A moment hierarchy for spins 1 on a polyhedron of 24 triangles and 2 hexagons

All 18 sites have spin s = 1. H = Σ J Sᵢ·Sⱼ over 42 bonds:
J = 1 on the path 1–2–…–18, 1–6, 1–13, 2–13, 2–17, 2–18, 3–18, 4–7, 4–8, 4–18, 5–7, 6–12, 6–13, 7–10, 7–12, 8–10, 8–16, 8–18, 9–16, 10–12, 11–14, 12–14, 13–17, 14–17, 15–17, 16–18
It has 3.9×10⁸ states and 12 site symmetries. Enclose its ground-state energy E₀.

Bounds are rounded outwards (lower ones down, upper ones up). Gaps and percentages come from the printed bounds.

Luttinger–Tisza. As a matrix, J + diag(μ) ⪰ 0 for μ = 1.85 on {1,3,5,9,11,15}, 3.09 on {2,4,6,10,14,16} and 2.56 on {7,8,12,13,17,18}. Then H + ½Σ μSᵢ² is a sum of squares, and E₀ ≥ −½Σ μ s(s+1) = −½(6×1.85×2 + 6×3.09×2 + 6×2.56×2) ≥ −45.000. With s² instead, unentangled states have ⟨H⟩ ≥ −22.500.

Or split H into solvable pieces and their symmetry images, and add up the minima. S(A) sums the spins on the sites A:
  0.5 S₁·S(2,6) ≥ −0.5×1×(2 + 1) = −1.5; likewise S₃·S(2,4), S₅·S(4,6), S₉·S(10,16), S₁₁·S(10,14) and S₁₅·S(14,16)
  0.25 S(1,2,13)² ≥ 0 [12 images]
  0.25 S(2,13,17)² ≥ 0 [12 images]
Pairs in several pieces get their full J: 2×0.5 = 1 on 1–2, 1–13, 2–13, 2–17, 7–8 (and pairs equivalent by symmetry). Subtract the squares' s(s+1) terms, 18×2 = 36. So E₀ ≥ −6×1.5 − 36 = −45. Luttinger–Tisza's optimum would make 0.5 S₁·S(2,6) ≈ −1.74, below its minimum.

Singlets on 1–2, 3–18, 4–8, 5–7, 6–12, 9–16, 10–11, 13–17, 14–15 give E₀ ≤ −9×2 = −18.

Matrix-product states of spin 1 keeping 10, 30, 100 and 300 multiplets (19 s) certify E₀ ≤ −27.386, −28.514, −28.955 and −29.035. From below, minimize ⟨H⟩ over moments that obey ⟨O†O⟩ ≥ 0 for O in a growing span of operators, and two commutator conditions that any ground state meets. Quadratics are Sᵢ·Sⱼ, Sᵢ×Sⱼ and the symmetric traceless tensors SᵢᵃSⱼᵇ (also with i = j). Gaps are relative to the best trial energy, −29.035:
  the identity and the 18 spins, which is Luttinger–Tisza with the best μ (21 moments, <0.1 s): E₀ ≥ −44.873, gap 55%
  + quadratics on the 42 bonds (309 moments, 0.1 s): E₀ ≥ −31.309, gap 7.8%
  + quadratics on 108 pairs within distance 2 (988 moments, 1 s): E₀ ≥ −30.267, gap 4.2%
  + quadratics on all 153 pairs (1116 moments, 2 s): E₀ ≥ −30.105, gap 3.7%
  + ⟨[H, Sᵢ·Sⱼ×Sₖ]⟩ = 0 (1116 moments, 2 s): E₀ ≥ −30.091, gap 3.6%
  + ⟨[O†, [H, O]]⟩ ≥ 0 (1116 moments, 8 s): E₀ ≥ −29.983, gap 3.3%
So −1.6658 ≤ E₀/18 ≤ −1.6130. Entanglement gains at least −22.5 + 29.035 = 6.535, and the enclosure's width, 0.948, is 15% of that.

The quadratics gain 14.768 in reaching −30.105. That bound falls to −31.631 (10% of the gain lost) without Sᵢ·Sⱼ, falls to −37.196 (48% of the gain lost) without Sᵢ×Sⱼ and barely changes without the tensors.

Uncertified mean ⟨Sᵢ·Sⱼ⟩ in the last relaxation (trial state in brackets), for 69 of the 153 pairs:
  distance 1: −1.144 (−1.132) on 12 pairs like 1–2, −0.480 (−0.454) on 6 pairs like 1–13, −0.362 (−0.290) on 12 pairs like 2–13, −0.645 (−0.685) on 6 pairs like 2–17, −0.858 (−0.857) on 6 pairs like 7–8
  distance 2: 0.817 (0.843) on 6 pairs like 1–3, −0.110 (−0.213) on 12 pairs like 1–7
  distance 3: −0.679 (−0.695) on 6 pairs like 1–4
  distance 4: 0.121 (0.084) on 3 pairs like 1–9
The pieces' gap of 55% arises as the trial state's unrounded correlations give 0.5 S₁·S(2,6) ≈ −1.13 against −1.5, 0.25 S(1,2,13)² ≈ 0.56 against 0 and 0.25 S(2,13,17)² ≈ 0.58 against 0.

With ⟨H⟩ at most the trial energy, quadratics and commutators certify that in any ground state ⟨Sᵢ·Sⱼ⟩, averaged over the 12 pairs like 2–13, is in [−0.872, 0.273], which leaves its sign open. Likewise S(S+1) ≤ 14, so the total spin is at most 3.